The vertical singlet–triplet gap of BeSe, by partitioning

BeSe has a bond of 1.87 Å, with z pointing from Be to Se. Ĥ is the Coulomb Hamiltonian of 8 electrons (30 more are frozen) in 8 orbitals: 8σ² 9σ² 4π⁴ of Hartree–Fock (RHF) in cc-pVTZ, and the 4 virtual combinations closest to the ANO-RCC-MB space. Its rounded integrals define a finite-basis problem, not the continuum one. Energies are in mEh, with totals counted from E(RHF) = −2414.491 Eh. The Fock levels are 8σ −826 (76% on Se), 9σ −403 (79% on Se), 4π −321 (79% on Se), 10σ −38 (93% on Be), 5π 118 (79% on Be) and 11σ 417 (62% on Be). Percentages are uncertified weights of orbitals on atoms and, below, of vectors in excitations i → a of the RHF determinant (only the largest are listed). The active orbitals are then relaxed to minimize the mean energy of the two states below (CASSCF), and keep their names.

Bound G = E(triplet) − E(singlet) between the lowest states of each spin in these orbitals (labels in C₂v), from growing sets of perturbatively selected configurations. Bounds are rounded outwards. Widths are taken from the printed bounds; other table entries, intermediate steps and diagnostics use unrounded values.

As an exception, the bounds on G come from the printed bounds on the two energies. The Ritz bound U is rounded up.

Each set starts from the heaviest configuration in its spin's lowest state, as found by an untimed diagonalization. The kept configurations give a Ritz bound U, with residual r. Replacing Ĥ's block among the others by anything smaller gives a lower bound, as a small Schur complement. Two choices are a flat floor q, and a scaled diagonal U + κ(D − U), with D each configuration's mean energy. The best q and κ are found from that whole block, and proved by Cholesky factorizations. For small r, the scaled bound is usually about U − e₂/κ, where e₂ = Σr²/(D − U) is the second-order correction.

The singlet (492 ¹A₁ states) starts from RHF's occupations. Its largest second-order terms are 34.4 (4π² → 5π²), 24.1 (9σ 4π → 5π 11σ) and 10.3 (9σ 4π → 10σ 5π). With a residual norm of 278.15 and q = 51, the flat bound is 28.06 − √(22.94² + 278.15²) ≈ −251.1.
kept | ms | U | ‖r‖ | q | flat bound | e₂ | κ | scaled bound | state that limits κ
1 | 100 | 5.2 | 278 | 51 | −251.1 | 94.4 | 0.16 | −212.1 | 76% 9σ → 10σ
5 | 100 | −20.6 | 214 | 51 | −207.8 | 46.6 | 0.23 | −152.4 | 73% 9σ → 10σ
15 | 98 | −44.8 | 149 | 103 | −226.5 | 19.8 | 0.45 | −108.1 | 76% 9σ → 10σ
44 | 97 | −61.0 | 89.4 | 223 | −110.7 | 5.37 | 0.50 | −74.1 | 61% 4π² → 10σ²
104 | 110 | −65.2 | 50.7 | 528 | −70.8 | 1.35 | 0.63 | −67.8 | 35% 4π³ → 10σ² 5π
222 | 210 | −66.50 | 18.1 | 797 | −66.92 | 0.146 | 0.73 | −66.72 | 19% 9σ 4π² → 10σ 5π²
With 104 kept, the scaled bound is 1.1 under the uncertified −66.661, and the flat one 4.1. Plain U − e₂ is no bound: with 15 kept it gives −64.6, above that −66.661.

The triplet (592 ³B₁ states) starts from 4π → 10σ. Its largest second-order terms are 51.7 (4π² → 10σ 5π), 18.2 (9σ 4π² → 10σ 5π 11σ) and 15.7 (9σ 4π → 10σ²). With a residual norm of 302.40 and q = 223, the flat bound is 133.09 − √(89.91² + 302.40²) ≈ −182.4.
kept | ms | U | ‖r‖ | q | flat bound | e₂ | κ | scaled bound | state that limits κ
1 | 160 | 43.2 | 302 | 223 | −182.4 | 143 | 0.39 | −151.1 | 61% 9σ 4π → 10σ²
5 | 150 | 7.7 | 227 | 229 | −150.9 | 56.5 | 0.44 | −105.9 | 63% 9σ 4π → 10σ²
18 | 140 | −12.0 | 192 | 264 | −115.2 | 33.5 | 0.57 | −67.7 | 49% 4π² → 10σ 5π
51 | 140 | −36.5 | 111 | 311 | −78.1 | 8.42 | 0.59 | −52.0 | 52% 4π² → 10σ 5π
122 | 160 | −43.4 | 50.3 | 471 | −49.4 | 1.39 | 0.69 | −45.7 | 36% 9σ 4π² → 10σ² 5π
267 | 330 | −44.64 | 21.5 | 527 | −45.55 | 0.213 | 0.71 | −44.96 | 34% 9σ 4π² → 10σ² 5π
With 122 kept, the scaled bound is 0.84 under the uncertified −44.857, and the flat one 4.5. Ignoring the signs outside the kept 122, as Gershgorin's discs do, would cut κ from 0.69 to 0.07.

Factorizations show that no other symmetry of either spin in this space falls below its bound. Row by row, with the better lower bound, G lies in [−156.3, 255.3], [−85.3, 160.1], [−22.9, 96.1], [9.0, 37.6], [19.5, 24.4] and [21.54, 22.08]. The last is [0.586, 0.601] eV, with a width of 2.5% of the uncertified |G| = 21.80 mEh. In this space the singlet is lower, as row 4 is the first to show.

Varying Be–Se, with new orbitals and about 45% kept:
Be–Se | singlet | energy | triplet | energy | G
1.87 Å | ¹A₁, 89% RHF's occupations | [−66.72, −66.50] | ³B₁, 90% 4π → 10σ | [−44.96, −44.64] | [21.54, 22.08]
2.20 Å | ¹B₁, 83% 4π → 10σ | [−56.09, −55.87] | ³B₁, 84% 4π → 10σ | [−59.91, −59.52] | [−4.04, −3.43]
3.00 Å | ¹B₁, 65% 4π → 10σ | [26.131, 26.200] | ³B₁, 81% 4π → 10σ | [5.363, 5.460] | [−20.837, −20.671]

So G falls at each step from 1.87 Å to 3.00 Å, and it has opposite signs at 1.87 Å and 2.20 Å.